Certifying the spin gap of a C₁₂H₁₂ hydrocarbon with one square in the Hubbard model

The molecule is C₁₂H₁₂, with the SMILES C=CC(=C)C=CC=CC1=CC=C1. Its 12 carbons, numbered in that order, have one π orbital each, and the 12 bonds are 1–2–3–4, 5–6–…–12, 3–5 and 9–12. The Hamiltonian is H = −t Σ hᵢⱼ + U Σ nᵢ↑nᵢ↓, where hᵢⱼ = Σσ (c†ᵢσ cⱼσ + h.c.) hops along a bond. Here t = 1 and U = 2, so energies are in units of t.

For 12 π electrons in this finite lattice model, E(S) is the lowest energy with total spin S. Which spin lies lowest, and by how much?

Bounds are rounded outwards (lower ones down, upper ones up). Gaps and ratios come from the rounded numbers.

The Hückel levels are ±2.200, ±1.972, ±1.477, ±0.882, ±0.560 and 0 (twice), so 12 free electrons leave an open shell, with two in the two orbitals at 0. That level is spanned by |4⟩ − |5⟩ + |7⟩ − |9⟩ + |11⟩ and |10⟩ − |12⟩, which share no atom. Atoms 1, 3, 6, 8, 10 and 12 form one sublattice, against six in the other, so Lieb's theorem gives S = 0, but not the size of the gap. The table has the first four of the seven possible spins.

S | multiplets | free electrons | E(S) ≤ (Lanczos vector)
0 | 226,512 | −14.18 | −9.524
1 | 382,239 | −14.18 | −9.443
2 | 196,625 | −13.06 | −8.686
3 | 44,044 | −11.30 | −7.570

The trial states suggest Δ = E(1) − E(0) ≈ 0.081, but a positive lower bound on Δ needs a lower bound on E(1) above −9.524. We minimize ⟨H⟩ over moments for which ⟨A†B⟩ is a positive semidefinite matrix, and verify the dual solution in interval arithmetic. The sector enters as ⟨A†Z⟩ = 0 for Z = Σnᵢ − 12 and the total Sᶻ − S and S⁺, which annihilate a multiplet's top state. Moments are averaged over particle–hole conjugation and the symmetry (10↔12). Rung 0 draws A and B from 1, cᵢσ, nᵢ, nᵢ↑nᵢ↓, cᵢ↑cᵢ↓ and the spins Sᵢ, and each later rung adds a family, all together with adjoints, spin-rotated images and i ↔ j.

rung | added | moments | seconds | E(0) ≥ | E(1) ≥ | Δ ≥ | Δ ≤
0 | – | 265 and 469 | 0.3 | −14.181 | −14.181 | −4.657 | 4.738
1 | nᵢ↓cᵢ↑ on the 12 atoms | 346 and 636 | 0.5 | −10.228 | −9.990 | −0.466 | 0.785
2 | Sᶻᵢcⱼ↑ + S⁻ᵢcⱼ↓ on the 12 bonds | 614 and 1206 | 1.8 | −9.798 | −9.681 | −0.157 | 0.355
3 | Sᶻᵢcₖ↑ + S⁻ᵢcₖ↓ on the 12 pairs i, k two bonds apart | 1075 and 2168 | 7.5 | −9.685 | −9.595 | −0.071 | 0.242
4 | c†ᵢσ cⱼσ′ and cᵢσ cⱼσ′ on the 12 bonds | 1382 and 2881 | 14 | −9.680 | −9.586 | −0.062 | 0.237
5 | c†ⱼ↓cᵢ↑cᵢ↓ on the 12 bonds | 1918 and 4001 | 31 | −9.663 | −9.564 | −0.040 | 0.220

No rung proves Δ > 0: the last leaves 0.121 between the bounds on E(1), which is 1.5 times the expected gap. The differences of each rung's two lower bounds, 0.238, 0.117, 0.090, 0.094 and 0.099 from rung 1 on, are only estimates. At rung 3, a rotation-invariant mixture with only ⟨S²⟩ ≥ 2 has 1075 moments and gives E(1) ≥ −9.684, a loss of 0.089. Keeping Sᶻ = 1 but dropping the condition on S⁺ gives −9.595, with no loss at these digits.

Some uncertified moments at rung 5, beside the symmetry-averaged trial states', are:

moment | S = 0, optimum | S = 0, trial | S = 1, optimum | S = 1, trial
⟨Sᶻ₁⟩ | 0.000 | 0.000 | −0.005 | −0.026
⟨Sᶻ₂⟩ | 0.000 | 0.000 | 0.011 | 0.015
⟨Sᶻ₃⟩ | 0.000 | 0.000 | −0.024 | −0.040
⟨Sᶻ₄⟩ | 0.000 | 0.000 | 0.164 | 0.151
⟨Sᶻ₅⟩ | 0.000 | 0.000 | 0.118 | 0.144
⟨Sᶻ₆⟩ | 0.000 | 0.000 | −0.023 | −0.051
⟨Sᶻ₇⟩ | 0.000 | 0.000 | 0.107 | 0.138
⟨Sᶻ₈⟩ | 0.000 | 0.000 | −0.012 | −0.038
⟨h₁₂⟩ | 1.642 | 1.655 | 1.626 | 1.656
⟨h₂₃⟩ | 0.785 | 0.761 | 0.799 | 0.761
⟨h₃₄⟩ | 1.359 | 1.424 | 1.312 | 1.390
⟨h₃₅⟩ | 0.955 | 0.893 | 0.979 | 0.932
⟨h₅₆⟩ | 1.305 | 1.351 | 1.256 | 1.280
⟨h₆₇⟩ | 1.121 | 1.081 | 1.161 | 1.158
⟨h₇₈⟩ | 1.220 | 1.241 | 1.158 | 1.140
⟨h₈₉⟩ | 1.167 | 1.148 | 1.220 | 1.251
electrons per orbital at −0.882 | 1.899 | 1.894 | 1.896 | 1.897
electrons per orbital at −0.560 | 1.830 | 1.835 | 1.795 | 1.846
electrons per orbital at 0.000 | 1.000 | 1.000 | 1.000 | 1.000
electrons per orbital at 0.560 | 0.170 | 0.165 | 0.205 | 0.154

For other values of U the first rungs give these lower bounds on Δ.

U | E(0) ≤ | E(1) ≤ | difference | rung 1 | rung 2 | rung 3
1 | −11.605 | −11.581 | 0.024 | −0.167 | −0.065 | −0.028
4 | −6.655 | −6.475 | 0.180 | −0.838 | −0.283 | −0.108
8 | −3.911 | −3.742 | 0.169 | −0.844 | −0.298 | −0.066
16 | −2.070 | −1.972 | 0.098 | −0.544 | −0.195 | −0.016